The second light-hole miniband of a GaAs/AlGaAs superlattice with six layers in 28.8 nm

At zero in-plane momentum, a light hole's envelope u(z) has H = −(d/dz) p (d/dz) + V, with p = (38.1/m) meV nm² for a relative mass m. These model layers repeat without end:

layer | material | d (nm) | V (meV) | m
1 | Al0.4Ga0.6As | 2.5 | 200 | 0.13
2 | GaAs | 10 | 0 | 0.09
3 | Al0.4Ga0.6As | 0.8 | 200 | 0.13
4 | GaAs | 7 | 0 | 0.09
5 | Al0.4Ga0.6As | 1.5 | 200 | 0.13
6 | GaAs | 7 | 0 | 0.09

Enclose miniband 2 for all Bloch vectors, in meV.

All bounds are rounded outwards (lower ones down, upper ones up). Widths, gaps and percentages come from the printed bounds.

A free (Neumann) cut lets u jump, so it can only lower the levels. A hard (Dirichlet) one forces u = 0, and can only raise them. Neither leaves any dependence on the Bloch vector. Cutting all six interfaces leaves boxes with levels V + p(jπ/d)², from j = 0 if free and j = 1 if hard. Here p ≈ 293.1, 423.3, 293.1, 423.3, 293.1, 423.3 and pπ²/d² ≈ 463, 41.8, 4520, 85.3, 1286, 85.3. Rounded outwards, the free levels start 0, 0, 0 and the hard ones 42, 86, 86.

Cutting through the middles of layers 1, 3 and 5 leaves three wells.

between layers | lowest free levels ≥ | lowest hard levels ≤
1 and 3 | 14.9, 70.5 | 29.5, 118.7
3 and 5 | 20.7, 111.0 | 57.8
5 and 1 | 28.2 | 48.4, 196.2

Sorted, these put miniband 2 in [20.7, 48.4] and miniband 3 above 28.2, which doesn't separate them.

Each level is certified by a count. A layer's solution with end values u and w gives ⟨H − E⟩ = a(u² + w²) − 2buw, where q = √(|E − V|/p), a = pq cot qd and b = pq/sin qd (hyperbolic if E < V). Adding these forms gives an exact Schur complement, a cyclic matrix in which neighbouring interfaces couple by −b (the last by +b if u is antiperiodic). So the levels below E number Σ ⌊qd/π⌋, over layers with E > V, plus that matrix's negative pivots (Wittrick–Williams).

By Floquet theory the bottom of miniband 2 is the second antiperiodic level. At E = 30.5, with p and q unrounded in the later columns:

layer | E − V | q | qd | a | b
1 | −169.5 | 0.7605 | 1.901 | 233.06 | 68.11
2 | 30.5 | 0.2684 | 2.684 | −230.84 | 257.29
3 | −169.5 | 0.7605 | 0.608 | 410.47 | 344.69
4 | 30.5 | 0.2684 | 1.879 | −36.16 | 119.25
5 | −169.5 | 0.7605 | 1.141 | 273.59 | 158.66
6 | 30.5 | 0.2684 | 1.879 | −36.16 | 119.25

From the interface before layer 1, the diagonal is 196.90, 2.22, 179.63, 374.31, 237.43, 237.43 and the corner entry 119.25. These rounded entries have pivots 197, −21.3, 3282, 338, 195, 0.99, of the same signs as the exact ones, so the count is 0 + 1 = 1 and the bottom is above 30.5.

The top of miniband 2 is the second periodic level. At E = 33.6:

layer | E − V | q | qd | a | b
1 | −166.4 | 0.7535 | 1.884 | 231.283 | 68.730
2 | 33.6 | 0.2817 | 2.817 | −354.749 | 374.260
3 | −166.4 | 0.7535 | 0.603 | 409.680 | 345.065
4 | 33.6 | 0.2817 | 1.972 | −50.606 | 129.557
5 | −166.4 | 0.7535 | 1.130 | 272.263 | 159.246
6 | 33.6 | 0.2817 | 1.972 | −50.606 | 129.557

From the interface before layer 1, the diagonal is 180.677, −123.466, 54.931, 359.074, 221.657, 221.657 and the corner entry −129.557. These rounded entries have pivots 181, −150, 991, 239, 151, −0.17, of the same signs as the exact ones, so the count is 0 + 2 = 2 and the top is below 33.6.

Bisecting on the same count gives the levels for each choice of cut:

cut at | bottom ≥ | top ≤ | excess over the last row's width | time
every interface | 0 | 86 | 2710% | –
every barrier | 20.7 | 48.4 | 805% | 0.3 s
middle of layer 1 only | 30.14 | 33.75 | 18% | 92 ms on average
middle of layer 2 only | 22.2 | 40.7 | 505% | –
middle of layer 3 only | 23.2 | 33.9 | 250% | –
middle of layer 4 only | 28.10 | 36.71 | 181% | –
middle of layer 5 only | 30.0 | 42.0 | 292% | –
middle of layer 6 only | 29.58 | 37.76 | 167% | –
no cut | 30.54 | 33.60 | – | 67 ms

The free cut in layer 3 loses about 7.3 at the bottom. Adding γu² just after it and subtracting γu² just before it changes nothing in the uncut crystal, but makes the bound 29.54 at γ = 150, 30.54 at γ = 300 and 29.35 at γ = 610 meV nm. These γ are chosen from the uncut crystal's edge state, as about half, once and twice its p(du/dz)/u ≈ 304 there.

With no cut, the bottom is also at most 30.55 and the top at least 33.59, so the width lies in [3.04, 3.06]. Miniband 1 ends in [18.49, 18.50], so the gap below lies in [12.04, 12.06]. Miniband 3 starts in [41.93, 41.94], so the gap above lies in [8.33, 8.35].